A moment hierarchy for spins 5/2 on a ring of 18

All 18 sites have spin s = 5/2. H = Σ J Sᵢ·Sⱼ over 18 bonds:
J = 1 on the path 1–2–…–18, 1–18
It has 1.0×10¹⁴ states and 36 site symmetries. Enclose its ground-state energy E₀.

Bounds are rounded outwards (lower ones down, upper ones up). Gaps and percentages come from the printed bounds.

Luttinger–Tisza. The matrix J has det(x − J) = (x + 2)(x + 1)²(x − 1)²(x − 2)(x³ − 3x + 1)²(x³ − 3x − 1)². Its lowest eigenvalue is −2, so J + μ ⪰ 0 for μ = 2. Then H + ½Σ μSᵢ² is a sum of squares, and E₀ ≥ −½Σ μ s(s+1) = −½(18×2×8.75) ≥ −157.50. With s² instead, unentangled states have ⟨H⟩ ≥ −112.50.

Or split H into solvable pieces and their symmetry images, and add up the minima. S(A) sums the spins on the sites A:
  0.5 S₁·S(2,18) ≥ −0.5×(5/2)×(5 + 1) = −7.5 [18 images]
Pairs in several pieces get their full J: 2×0.5 = 1 on 1–2 (and pairs equivalent by symmetry). So E₀ ≥ −18×7.5 = −135. Luttinger–Tisza's optimum would make 0.5 S₁·S(2,18) ≈ −8.8, below its minimum.

Matrix-product states of spin 0 keeping 10, 30, 100 and 300 multiplets (21 s) certify E₀ ≤ −129.23, −129.68, −129.702 and −129.701. From below, minimize ⟨H⟩ over moments that obey ⟨O†O⟩ ≥ 0 for O in a growing span of operators, and two commutator conditions that any ground state meets. Quadratics are Sᵢ·Sⱼ, Sᵢ×Sⱼ and the symmetric traceless tensors SᵢᵃSⱼᵇ (also with i = j). Gaps are relative to the best trial energy, −129.702:
  the identity and the 18 spins, which is Luttinger–Tisza with the best μ (9 moments, <0.1 s): E₀ ≥ −157.50, gap 21%
  + quadratics on the 18 bonds (51 moments, 0.1 s): E₀ ≥ −130.97, gap 0.98%
  + quadratics on 36 pairs within distance 2 (103 moments, 0.2 s): E₀ ≥ −130.75, gap 0.81%
  + quadratics on all 153 pairs (398 moments, 1 s): E₀ ≥ −130.20, gap 0.38%
  + ⟨[H, Sᵢ·Sⱼ×Sₖ]⟩ = 0 (398 moments, 0.6 s): E₀ ≥ −130.15, gap 0.35%
  + ⟨[O†, [H, O]]⟩ ≥ 0 (398 moments, 2 s): E₀ ≥ −130.04, gap 0.26%
  + Sᵢ(Sⱼ·Sₖ) and Sᵢ·Sⱼ×Sₖ on connected sites (551 moments, 2 s): E₀ ≥ −129.796, gap 0.072%
So −7.2109 ≤ E₀/18 ≤ −7.2056. Entanglement gains at least −112.5 + 129.702 = 17.202, and the enclosure's width, 0.094, is 0.55% of that.

The quadratics gain 27.3 in reaching −130.20. That bound falls to −131.74 (6% of the gain lost) without Sᵢ·Sⱼ, falls to −148.35 (66% of the gain lost) without Sᵢ×Sⱼ and barely changes without the tensors.

Uncertified mean ⟨Sᵢ·Sⱼ⟩ in the last relaxation (trial state in brackets):
  distance 1: −7.21 (−7.21) on 18 pairs like 1–2
  distance 2: 5.61 (5.62) on 18 pairs like 1–3
  distance 3: −5.15 (−5.18) on 18 pairs like 1–4
  distance 4: 4.71 (4.75) on 18 pairs like 1–5
  distance 5: −4.49 (−4.54) on 18 pairs like 1–6
  distance 6: 4.29 (4.35) on 18 pairs like 1–7
  distance 7: −4.19 (−4.26) on 18 pairs like 1–8
  distance 8: 4.11 (4.18) on 18 pairs like 1–9
  distance 9: −4.10 (−4.17) on 9 pairs like 1–10
The pieces' gap of 4.1% arises as the trial state's unrounded correlations give 0.5 S₁·S(2,18) ≈ −7.21 against −7.5.

With ⟨H⟩ at most the trial energy, quadratics and commutators certify that in any ground state ⟨Sᵢ·Sⱼ⟩, averaged over the 18 pairs like 1–3, is in [5.46, 5.71], out of [−8.75, 6.25]. Likewise S(S+1) ≤ 3, so the total spin is at most 1. As no loop is frustrated, Lieb–Mattis does better, and gives exactly 0.